The spectral gap from a supersymmetric partner

On the line let W = (1/2) tanh³x + 6 tanh x − 1 and H₋ = −d²/dx² + W² − W′. Bound the gap Δ above its ground state.

Bounds are rounded outwards (lower ones down, upper ones up). Percentages come from the rounded numbers as printed.

With Q = d/dx + W, H₋ = Q†Q annihilates the normalizable exp(−∫W). QQ† has the same spectrum without that zero, so Δ is the lowest level of H = QQ† = −d²/dx² + V, with V = W² + W′. Put t = tanh x ∈ (−1, 1), so that t′ = 1 − t² and V = t⁶/4 + 9t⁴/2 − t³ + 63t²/2 − 12t + 7, which tends to 225/4 on the left and 121/4 on the right.

The Bakry–Émery bound Δ ≥ inf 2W′ says nothing, as 2W′ = −3t⁴ − 9t² + 12 gets down to 0.

For real w(x), integrating ‖ψ′ + wψ‖² by parts gives H = A†A + U, with A = d/dx + w and U = V + w′ − w². As A†A ≥ 0, Δ ≥ inf U, and a number lies under U if the difference can be written with no negative term.

With w = at, U = t⁶/4 + 9t⁴/2 − t³ + (−a² − a + 63/2)t² − 12t + a + 7, and inf U is largest near a = 3.44. For w = 3t,
  w′ = 3 − 3t² and w² = 9t²
  U = t⁶/4 + 9t⁴/2 − t³ + 39t²/2 − 12t + 10
  U − 65/8 = t⁶/4 + 9t⁴/2 − t³ + 39t²/2 − 12t + 15/8 = (96/5)(t − 5/16)² + (5/6)t²(t − 3/5)² + t⁶/4 + 11t⁴/3 ≥ 0
so Δ ≥ 65/8 > 8.12.

No orthogonality is needed for an upper bound on the partner. Take ψ = φ = e^x·(sech x)^(9/2), so that ψ′/φ = 1 − 9t/2. Averaging over the normalized φ², (n + 9)⟨tⁿ⁺¹⟩ = n⟨tⁿ⁻¹⟩ + 2⟨tⁿ⟩, so ⟨t⟩ = 2/9, ⟨t²⟩ = 13/90, ⟨t³⟩ = 1/15, ⟨t⁴⟩ = 17/360 and ⟨t⁶⟩ = 1/48. Then
  kinetic = ⟨81t²/4 − 9t + 1⟩ = 117/40 − 2 + 1 = 77/40
  potential = ⟨t⁶/4 + 9t⁴/2 − t³ + 63t²/2 − 12t + 7⟩ = 1/192 + 17/80 − 1/15 + 91/20 − 8/3 + 7 = 2891/320
and Δ ≤ 77/40 + 2891/320 = 3507/320 < 10.96.

So 8.12 ≤ Δ ≤ 10.96, a gap of 26% of Δ itself. Numerically (uncertified) Δ ≈ 10.892. On the same scale the lower bound misses it by 25%, and the upper by 0.62%.